A sum of squares for the ionic Hubbard model on an open chain of five sites

The operator cᵢσ removes an electron of spin σ, with nᵢσ = c†ᵢσcᵢσ and nᵢ = nᵢ↑ + nᵢ↓. Summing over both spins, over all sites and over the bonds 1–2, 2–3, 3–4, 4–5, H = −Σ t(c†ᵢσcⱼσ + h.c.) + Σ U nᵢ↑nᵢ↓ + Σ ε nᵢ. There are N particles. Enclose the lowest eigenvalue E₀ for
  (a) t = 1 on 1–2, 4–5 and 2 elsewhere; U = 3; ε = 3 on sites 2, 4 and 0 elsewhere; N = 2
  (b) t = 2 on 1–2, 4–5 and 1 elsewhere; U = 2; ε = −3 on sites 2, 4 and 0 elsewhere; N = 6

Bounds are rounded outwards (lower ones down, upper ones up). Unless stated otherwise, percentages come from the rounded numbers as printed.

(a) The aim is to write the energy as a constant plus squares A†A, whose means cannot be negative. H is unchanged by complex conjugation, ↑ ↔ ↓ and the site permutation (1 5)(2 4). Average the ground state over the group that these generate, and write ≃ between operators that then have equal means. Then H ≃ 12n₂↑ − 8c†₁↑c₂↑ − 16c†₂↑c₃↑ + 6n₁↑n₁↓ + 6n₂↑n₂↓ + 3n₃↑n₃↓. Take
  A₁ = 2 − n₂↑ − 2n₂↓ − 2n₃↑ − 3n₃↓ − n₄↑ + 5n₄↓ + 4c†₃↓c₄↓ − 4c†₄↓c₃↓ (a G condition, as squares of one-body operators are called)
    A₁†A₁ = 4 − 3n₂↑ − 4n₂↓ − 4n₃↑ + 13n₃↓ − 3n₄↑ + 61n₄↓ + 4n₂↑n₂↓ + 4n₂↑n₃↑ + 6n₂↑n₃↓ + 2n₂↑n₄↑ − 10n₂↑n₄↓ + 8n₂↓n₃↑ + 12n₂↓n₃↓ + 4n₂↓n₄↑ − 20n₂↓n₄↓ + 12n₃↑n₃↓ + 4n₃↑n₄↑ − 20n₃↑n₄↓ + 6n₃↓n₄↑ − 62n₃↓n₄↓ − 10n₄↑n₄↓ − (32c†₃↓c₄↓ + h.c.) ≃ 4 + 51n₂↑ + 9n₃↑ − 64c†₂↑c₃↑ − 6n₂↑n₂↓ − 42n₂↑n₃↑ − 18n₂↑n₄↑ − 6n₂↑n₄↓ + 12n₃↑n₃↓
  A₂ = 3n₁↑ − 2n₂↑ − 3c†₁↑c₂↑ + 2c†₂↑c₁↑ + n₁↑n₁↓
    A₂†A₂ = 13n₁↑ + 13n₂↑ + 7n₁↑n₁↓ − 25n₁↑n₂↑ − 4n₁↑n₁↓n₂↑ − (13c†₁↑c₂↑ + 3n₁↓c†₁↑c₂↑ + h.c.) ≃ 13n₁↑ + 13n₂↑ − 26c†₁↑c₂↑ + 7n₁↑n₁↓ − 25n₁↑n₂↑ − 6n₁↑c†₁↓c₂↓ − 4n₁↑n₁↓n₂↑
  A₃ = 2c†₅↑c₄↓ − 3c†₅↑c₅↓ (a G condition)
    A₃†A₃ = 4n₄↓ + 9n₅↓ − 4n₄↓n₅↑ − 9n₅↑n₅↓ − (6c†₄↓c₅↓ − 6n₅↑c†₄↓c₅↓ + h.c.) ≃ 9n₁↑ + 4n₂↑ − 12c†₁↑c₂↑ − 9n₁↑n₁↓ − 4n₁↑n₂↓ + 12n₁↑c†₁↓c₂↓
  (Σn − 2) ≃ −2 + 4n₁↑ + 4n₂↑ + 2n₃↑, whose mean is 0
Let W = 2A₁†A₁ + 2A₂†A₂ + A₃†A₃ − 9(Σn − 2), and compare it with the energy term by term:
operator | coefficient in W | in 8H
c†₁↑c₂↑ | 2·(−26) − 12 = −64 | −64
c†₂↑c₃↑ | 2·(−64) = −128 | −128
n₁↑n₁↓ | 2·7 − 9 = 5 | 48
n₂↑n₂↓ | 2·(−6) = −12 | 48
n₃↑n₃↓ | 2·12 = 24 | 24
n₂↑ | 2·51 + 2·13 + 4 − 9·4 = 96 | 96
n₃↑ | 2·9 − 9·2 = 0 | 0
n₂↑n₃↑ | 2·(−42) = −84 | 0
n₂↑n₄↑ | 2·(−18) = −36 | 0
n₂↑n₄↓ | 2·(−6) = −12 | 0
n₁↑ | 2·13 + 9 − 9·4 = −1 | 0
n₁↑n₂↑ | 2·(−25) = −50 | 0
n₁↑n₁↓n₂↑ | 2·(−4) = −8 | 0
n₁↑c†₁↓c₂↓ | 2·(−6) + 12 = 0 | 0
n₁↑n₂↓ | −4 | 0
1 | 2·4 − 9·(−2) = 26 | 0
So 8H ≃ W − 26 + n₁↑ + 43n₁↑n₁↓ + 50n₁↑n₂↑ + 4n₁↑n₂↓ + 60n₂↑n₂↓ + 84n₂↑n₃↑ + 36n₂↑n₄↑ + 12n₂↑n₄↓ + 8n₁↑n₁↓n₂↑. As ⟨W⟩ ≥ 0 and products of n's have means in [0, 1] and the other terms in [−½, ½], E₀ ≥ −13/4 = −3.25.

For an upper bound, fill the orbital (1, 1, 2, 1, 1) with both spins. Then γᵢⱼ = ⟨c†ᵢcⱼ⟩ for one spin is the sum of vᵢvⱼ/|v|² over the orbitals v, so γ₁₁ = γ₂₂ = γ₄₄ = γ₅₅ = γ₁₂ = γ₄₅ = 1/8, γ₃₃ = 1/2, γ₂₃ = γ₃₄ = 1/4. By Wick's theorem, ⟨nᵢnⱼ⟩ = γᵢᵢγⱼⱼ − γᵢⱼ², without the last term for opposite spins, so ⟨n₁↑n₁↓⟩ = ⟨n₂↑n₂↓⟩ = ⟨n₄↑n₄↓⟩ = ⟨n₅↑n₅↓⟩ = 1/64, ⟨n₃↑n₃↓⟩ = 1/4. This gives −8·(1/8) − 16·(1/4) = −5 from the hopping, 12·(1/64) + 3·(1/4) = 15/16 from the interaction and 12·(1/8) = 3/2 from the site terms. So ⟨H⟩ = −41/16 = −2.5625.

Hence −3.25 ≤ E₀ ≤ −2.5625, a gap of 14% of the energy that the trial state gains by hopping (5). Numerically (uncertified) E₀ ≈ −2.8081, so the lower bound has 64% of the slack. Of the unrounded lower bound's slack in the ground state, in shares rounded to add up, the squares in turn hold 53%, 6%, 4%, and the leftover terms 37%.

(b) Average as before. Then H ≃ −12n₂↑ − 16c†₁↑c₂↑ − 8c†₂↑c₃↑ + 4n₁↑n₁↓ + 4n₂↑n₂↓ + 2n₃↑n₃↓. Take
  A₁ = 2c₃↑ − 2c₄↑ + 4c₅↑ − n₄↓c₄↑
    A₁†A₁ = 4n₃↑ + 4n₄↑ + 16n₅↑ + 5n₄↑n₄↓ − (4c†₃↑c₄↑ − 8c†₃↑c₅↑ + 8c†₄↑c₅↑ + 2n₄↓c†₃↑c₄↑ + 4n₄↓c†₄↑c₅↑ + h.c.) ≃ 16n₁↑ + 4n₂↑ + 4n₃↑ − 16c†₁↑c₂↑ + 16c†₁↑c₃↑ − 8c†₂↑c₃↑ + 5n₂↑n₂↓ − 8n₂↑c†₁↓c₂↓ − 4n₂↑c†₂↓c₃↓
  A₂ = 4c†₁↑ + 8c†₂↑ + 2c†₃↑ − n₂↓c†₂↑
    A₂†A₂ = 84 − 16n₁↑ − 64n₂↑ − 15n₂↓ − 4n₃↑ + 15n₂↑n₂↓ − (32c†₁↑c₂↑ + 8c†₁↑c₃↑ + 16c†₂↑c₃↑ − 4n₂↓c†₁↑c₂↑ − 2n₂↓c†₂↑c₃↑ + h.c.) ≃ 84 − 16n₁↑ − 79n₂↑ − 4n₃↑ − 64c†₁↑c₂↑ − 16c†₁↑c₃↑ − 32c†₂↑c₃↑ + 15n₂↑n₂↓ + 8n₂↑c†₁↓c₂↓ + 4n₂↑c†₂↓c₃↓
  A₃ = c†₃↑ − n₃↓c†₃↑
    A₃†A₃ = 1 − n₃↑ − n₃↓ + n₃↑n₃↓ ≃ 1 − 2n₃↑ + n₃↑n₃↓
  A₄ = c†₅↑ − n₅↓c†₅↑
    A₄†A₄ = 1 − n₅↑ − n₅↓ + n₅↑n₅↓ ≃ 1 − 2n₁↑ + n₁↑n₁↓
  A₅ = n₁↑n₁↓
    A₅² = n₁↑n₁↓
  (Σn − 6) ≃ −6 + 4n₁↑ + 4n₂↑ + 2n₃↑, whose mean is 0
Let W = A₁†A₁ + A₂†A₂ + 4A₃†A₃ + 8A₄†A₄ + 12A₅² + 4(Σn − 6):
operator | in W | in 5H
c†₁↑c₂↑ | −16 − 64 = −80 | −80
c†₂↑c₃↑ | −8 − 32 = −40 | −40
n₁↑n₁↓ | 8 + 12 = 20 | 20
n₂↑n₂↓ | 5 + 15 = 20 | 20
n₃↑n₃↓ | 4 | 10
n₂↑ | 4 − 79 + 4·4 = −59 | −60
n₃↑ | 4 − 4 + 4·(−2) + 4·2 = 0 | 0
c†₁↑c₃↑ | 16 − 16 = 0 | 0
n₂↑c†₂↓c₃↓ | −4 + 4 = 0 | 0
n₁↑ | 16 − 16 + 8·(−2) + 4·4 = 0 | 0
n₂↑c†₁↓c₂↓ | −8 + 8 = 0 | 0
1 | 84 + 4 + 8 + 4·(−6) = 72 | 0
So 5H ≃ W − 72 − n₂↑ + 6n₃↑n₃↓. Thus E₀ ≥ (−72 − 1)/5 = −73/5 = −14.6.

For an upper bound, take the product (unnormalized; a ket lists its sites' occupations 0, ↑, ↓ or 2, and its own creation operators stand in the order of those sites, ↑ before ↓):
  2|220⟩ + 4|2↑↓⟩ − 4|2↓↑⟩ + 3|202⟩ − 7|↑2↓⟩ + 5|↑↓2⟩ + 7|↓2↑⟩ − 5|↓↑2⟩ + 5|022⟩ on sites 1, 2 and 3, with ⟨c†₁↑c₂↑⟩ = ⟨c†₁↓c₂↓⟩ = 34/109, ⟨c†₂↑c₃↑⟩ = ⟨c†₂↓c₃↓⟩ = 55/218, ⟨n₁↑n₁↓⟩ = 45/218, ⟨n₂↑n₂↓⟩ = 127/218, ⟨n₃↑n₃↓⟩ = 42/109, ⟨n₂↑⟩ = ⟨n₂↓⟩ = 84/109
  3|20⟩ + 2|↑↓⟩ − 2|↓↑⟩ + |02⟩ on sites 4 and 5, with ⟨c†₄↑c₅↑⟩ = ⟨c†₄↓c₅↓⟩ = 4/9, ⟨n₄↑n₄↓⟩ = 1/2, ⟨n₅↑n₅↓⟩ = 1/18, ⟨n₄↑⟩ = ⟨n₄↓⟩ = 13/18
The blocks are created one after another. Between two of them, hopping has mean 0, and densities are independent. This gives −8·(34/109) − 4·(55/218) − 8·(4/9) = −6926/981 from the hopping, 2·(45/218) + 2·(127/218) + 2·(42/109) + 2·(1/2) + 2·(1/18) = 3394/981 from the interaction and −6·(84/109) − 6·(13/18) = −2929/327 from the site terms. So ⟨H⟩ ≤ −12.5575.

Hence −14.6 ≤ E₀ ≤ −12.5575, a gap of 29% of the energy that the trial state gains by hopping (7.060). Numerically E₀ ≈ −13.0952, so the lower bound has 74% of the slack. The squares hold 15%, 4%, 4%, 27%, 22%, and the leftover terms 28%.